Zero-point energy of ¹²C³¹P from local energies

The ²Σ⁺ state of ¹²C³¹P, not rotating and with electron spin ignored, is modelled in cm⁻¹ on the whole line by

H = −7.796 d²/dx² + V, V = 48740y² + 3600y³ + 1400y⁴, y = 1 − e⁻ˣ < 1.

Here x = 2(r − 1.572) for a bond length r in Å, and the reduced mass 8.6491 u gives the kinetic coefficient K = 7.796. V was fitted to CCSD(T)/def2-TZVPP energies from 1.36 to 1.86 Å (rms error 2 cm⁻¹ about its unrounded minimum) and made to keep a single well outside that range; the rounded numbers define H.

Enclose the lowest eigenvalue E₀, and test the spectroscopic formulas for ¹²C³¹P against it. All claims are about this model, not about experiment.

Bounds, including any figure marked "at least", are rounded outwards (lower ones down, upper ones up). Slacks and percentages come from the printed numbers.

Expanding, V = 48740(x² − 0.9261x³ + 0.5013x⁴ + …). Perturbation theory then gives levels Y₀₀ + ωₑ(v + ½) − ωₑxₑ(v + ½)², with ωₑ = 2√(7.796·48740) = 1232.845554, ωₑxₑ = 6.676115 and Dunham's constant Y₀₀ = 0.002693.

A Morse curve D(y − η)² has levels (2v + 1)√(KD)(1 − η) − K(v + ½)². With D = 46465 and η = −0.00055, V minus that curve is about −0.01406 − 51.11y + 2275y² + 3600y³ + 1400y⁴, which is at least −0.3 (lowest at y = 0.011). So

E₀ ≥ √(7.796·46465)·1.00055 − 7.796/4 − 0.3 ≥ 599.9.

For A = d/dx + W(y), H = K A†A + U with U = V − KW² + K(1 − y)dW/dy, so E₀ ≥ min U. A linear W repeats the Morse comparison. A term wy² in W would cancel the 3600y³ at w ≈ 2.92, and keeps U bounded below for |w| < √(1400/7.796) = 13.4. Take

W = −0.46308 + 79.063y + 2.918y²,
U ≈ 614.703 − 0.01568y − 16.9y² + 2.835y³ + 1334y⁴.

U has minima 614.650 at y = −0.080 and 614.650 at y = 0.079, so E₀ ≥ 614.64. That removes 99% of the Morse bound's slack. It is still 0.12 under the best upper bound below, 614.756076. In an uncertified grid solution the discarded K⟨A†A⟩ accounts for 5.2×10⁻⁵ cm⁻¹, and the rest is the mean of U above the bound.

From above, take φ = exp(−78.56x − 79e⁻ˣ). Integrating by parts, 158⟨yⁿ⁺¹⟩ = (0.88 − n)⟨yⁿ⟩ + n⟨yⁿ⁻¹⟩, so ⟨y⟩ = 0.005570, ⟨y²⟩ = 0.0063248838, ⟨y³⟩ = 2.567×10⁻⁵ and ⟨y⁴⟩ = 0.00011975. The kinetic energy is 7.796·78.56/2, and

E₀ ≤ ⟨H⟩ ≈ 306.22688 + 308.27484 + 0.09240 + 0.16765, at most 614.7618.

The local energy Hφ/φ ≈ 614.37 − 73.91y + 85.16y² + 3600y³ + 1400y⁴ has variance σ² = 19.570. Also V ≥ 46500(y + 0.002)² − 4, which puts E₁ above 1788. Temple's inequality, E₀ ≥ ⟨H⟩ − σ²/(E₁ − ⟨H⟩), then lowers ⟨H⟩ by 19.570/(1788 − 614.7618) ≈ 0.01668, to E₀ ≥ 614.7450.

Now multiply φ by a polynomial F(y). Any positive ψ gives Barta's bound E₀ ≥ min Hψ/ψ, which is the factorization with W = −ψ′/ψ; a linear program chooses F for it. Temple's bound uses the F of lowest energy (Ritz's). Each slack is the distance below 614.756076, relative to the anharmonic shift |E₀ − ωₑ/2| = 1.67.

degree ≤ | Barta | slack | Temple | slack | Ritz (upper) | time
0 | −5386.1 | 359000% | 614.7450 | 0.66% | 614.7618 | 300 ms
2 | 586.0 | 1720% | 614.744 | 0.72% | 614.7615 | 500 ms
4 | 614.35 | 24% | 614.756057 | 0.0011% | 614.756080 | 500 ms
6 | 614.734 | 1.3% | 614.756075 | 6.0×10⁻⁵% | 614.756076 | 700 ms
8 | 614.75569 | 0.023% | 614.756075 | 6.0×10⁻⁵% | 614.756076 | 2.4 s

Barta's certificate for degree ≤ 6 is F = 1 + 0.023276y − 0.0218y² − 0.9864y³ − 1.039y⁴ − 0.589y⁵ + 1.613y⁶. Its local energy dips to 614.7351 at y = −0.163, 614.7350 at y = −0.017 and 614.7349 at y = 0.115, while φ has an rms width of 0.079 in y. Sturm's theorem shows that neither F nor (H − 614.734)(Fφ)/φ has a root with y ≤ 1.

Barta's bound passes Temple's for φ alone at degree 8. For ¹²C³¹P the best enclosure is 614.756075 ≤ E₀ ≤ 614.756076 cm⁻¹. Hence ωₑ/2 = 616.42 is too high by at least 1.6, ωₑ/2 − ωₑxₑ/4 = 614.75375 is too low by at least 0.0023 and ωₑ/2 − ωₑxₑ/4 + Y₀₀ = 614.756441 is too high by at least 0.00036.

Gaps and ratios use the printed bounds unless stated. Intermediate decimals and uncertified values are each rounded from full precision. The final lower bound is the table's at degree 6, and the worked certificates are lower rungs.